Sharing out the kinetic energy in H₅⁴⁺ as a piece of the simple cubic lattice

Nuclei 1–5, each of charge 1, are fixed at (0,1,0), (1,0,0), (1,1,0), (1,1,1) and (1,1,2). An electron in ℝ³, at distances r₁, …, r₅ from them, has H = −½Δ − 1/r₁ − … − 1/r₅ in atomic units. How well do fragments of fewer than 5 nuclei bound its ground energy E from below?

Bounds are rounded outwards (lower ones down, upper ones up). Gaps, and the percentages of them closed, come from the printed bounds.

The point group Cs makes the sites within {1,2} equivalent. The distances are
site | to 1 | to 2 | to 3 | to 4 | to 5
1 | 0 | 1.41 | 1 | 1.41 | 2.24
3 | 1 | 1 | 0 | 1 | 2
4 | 1.41 | 1.41 | 1 | 0 | 1
5 | 2.24 | 2.24 | 2 | 1 | 0

If H is an average of Hamiltonians with charges on fewer sites, E is at least the average of their ground energies, since H's ground state is a trial state for each of these fragments. If each fragment's weight is shared among its images under Cs, it's enough to match the total charges 2 on {1,2}, 1 on {3}, 1 on {4} and 1 on {5}. Single atoms do best with charge 5 each and the weights 2/5, 1/5, 1/5 and 1/5, which gives E ≥ −12.5. For more sites, a search with linear programs picks weights, and charges in steps of 0.5. Beyond pairs it skips some sets of sites, favouring the most spread out. Pairs are certified in spheroidal coordinates, larger fragments by Birman–Schwinger.

With nearest-neighbour pairs:
−½Δ − 3/r₁ − 1.5/r₃ (sites 1 apart) ≥ −6.065, weight 2/3
−½Δ − 3/r₄ − 3/r₅ (sites 1 apart) ≥ −8.199, weight 1/3
The charges add up: (2/3)(3) = 2 on {1,2}; (2/3)(1.5) = 1 on {3}; (1/3)(3) = 1 on {4}; (1/3)(3) = 1 on {5}. So E ≥ −(2/3)(6.065) − (1/3)(8.199) ≥ −6.777.

With all pairs:
−½Δ − 2.5/r₁ − 2.5/r₂ (sites 1.41 apart) ≥ −5.267, weight 1/5
−½Δ − 2.5/r₁ − 2.5/r₄ (sites 1.41 apart) ≥ −5.267, weight 2/5
−½Δ − 2.5/r₃ − 2.5/r₅ (sites 2 apart) ≥ −4.528, weight 2/5
The charges add up: (1/5)(5) + (2/5)(2.5) = 2 on {1,2}; (2/5)(2.5) = 1 on {3}; (2/5)(2.5) = 1 on {4}; (2/5)(2.5) = 1 on {5}. So E ≥ −(1/5)(5.267) − (2/5)(5.267) − (2/5)(4.528) ≥ −4.972.

With triples:
−½Δ − 1.5/r₁ − 1.5/r₂ − 1.5/r₄ (sites 1.41, 1.41, 1.41 apart) ≥ −3.727, weight 2/17
−½Δ − 2/r₁ − 2/r₂ − 2/r₄ ≥ −5.508, weight 5/17
−½Δ − 1/r₁ − 1.5/r₃ − 1.5/r₅ (sites 1, 2.24, 2 apart) ≥ −2.932, weight 2/17
−½Δ − 1.5/r₁ − 1.5/r₃ − 2/r₅ ≥ −3.858, weight 4/17
−½Δ − 2/r₃ − 1/r₄ − 1.5/r₅ (sites 1, 2, 1 apart) ≥ −3.960, weight 4/17
The charges add up: (2/17)(3) + (5/17)(4) + (2/17)(1) + (4/17)(1.5) = 2 on {1,2}; (2/17)(1.5) + (4/17)(1.5) + (4/17)(2) = 1 on {3}; (2/17)(1.5) + (5/17)(2) + (4/17)(1) = 1 on {4}; (2/17)(1.5) + (4/17)(2) + (4/17)(1.5) = 1 on {5}. So E ≥ −(2/17)(3.727) − (5/17)(5.508) − (2/17)(2.932) − (4/17)(3.858) − (4/17)(3.960) ≥ −4.243.

With quadruples:
−½Δ − 1/r₁ − 1/r₂ − 1/r₃ − 1.5/r₄ (sites 1.41, 1, 1.41, 1, 1.41, 1 apart) ≥ −3.914, weight 7/18
−½Δ − 1/r₁ − 1/r₂ − 1/r₃ − 1.5/r₅ (sites 1.41, 1, 2.24, 1, 2.24, 2 apart) ≥ −3.161, weight 1/9
−½Δ − 1.5/r₁ − 1.5/r₂ − 1.5/r₃ − 2.5/r₅ ≥ −5.606, weight 1/12
−½Δ − 1.5/r₁ − 1.5/r₂ − 1/r₄ − 1.5/r₅ (sites 1.41, 1.41, 2.24, 1.41, 2.24, 1 apart) ≥ −4.124, weight 1/6
−½Δ − 1/r₁ − 1.5/r₃ − 1/r₄ − 1.5/r₅ (sites 1, 1.41, 2.24, 1, 2, 1 apart) ≥ −4.083, weight 1/4
The charges add up: (7/18)(2) + (1/9)(2) + (1/12)(3) + (1/6)(3) + (1/4)(1) = 2 on {1,2}; (7/18)(1) + (1/9)(1) + (1/12)(1.5) + (1/4)(1.5) = 1 on {3}; (7/18)(1.5) + (1/6)(1) + (1/4)(1) = 1 on {4}; (1/9)(1.5) + (1/12)(2.5) + (1/6)(1.5) + (1/4)(1.5) = 1 on {5}. So E ≥ −(7/18)(3.914) − (1/9)(3.161) − (1/12)(5.606) − (1/6)(4.124) − (1/4)(4.083) ≥ −4.049.

All 5 nuclei together, with 10 Sturmian shells each, give −3.9160 ≤ E ≤ −3.9111 in 1.7 s. Gaps are measured from −3.9111.
fragments | site sets tried | lower | gap/(−E) | previous gap closed | added time
atoms | 4 | −12.5 | 220% | – | –
nearest-neighbour pairs | 3 | −6.777 | 73% | 67% | 0.3 s
all pairs | 7 | −4.972 | 27% | 63% | 0.2 s
triples | 6 | −4.243 | 8.5% | 69% | 23 s
quadruples | 4 | −4.049 | 3.5% | 58% | 29 s

By weight, the chosen pairs are 1.65 apart, against 1.47 over all 10 pairs. Searching again without one pair and its equivalents takes −4.972 to −5.276 for {1,4}, −5.276 for {3,5} and −5.124 for {1,2}. The pair bound lets each fragment choose its own state, with these uncertified moments:
state | ⟨−½Δ⟩ | ⟨1/r⟩ at 1,2 | ⟨1/r⟩ at 3 | ⟨1/r⟩ at 4 | ⟨1/r⟩ at 5
{1,2}, charges 2.5, 2.5 | 2.80 | 1.61 | – | – | –
{1,4}, charges 2.5, 2.5 | 2.80 | 1.61 | – | 1.61 | –
{3,5}, charges 2.5, 2.5 | 2.76 | – | 1.46 | – | 1.46
all 5 | 1.3 | 0.998 | 1.34 | 1.22 | 0.655
On average they pay 2.78 of kinetic energy for 7.75 of attraction, where the real state pays 1.3 for 5.2.

The nuclei repel by at least 7.515, so the −6.777 from nearest-neighbour pairs, unlike the atoms' bound, puts this geometry above −0.5, the energy of hydrogen and 4 distant bare nuclei.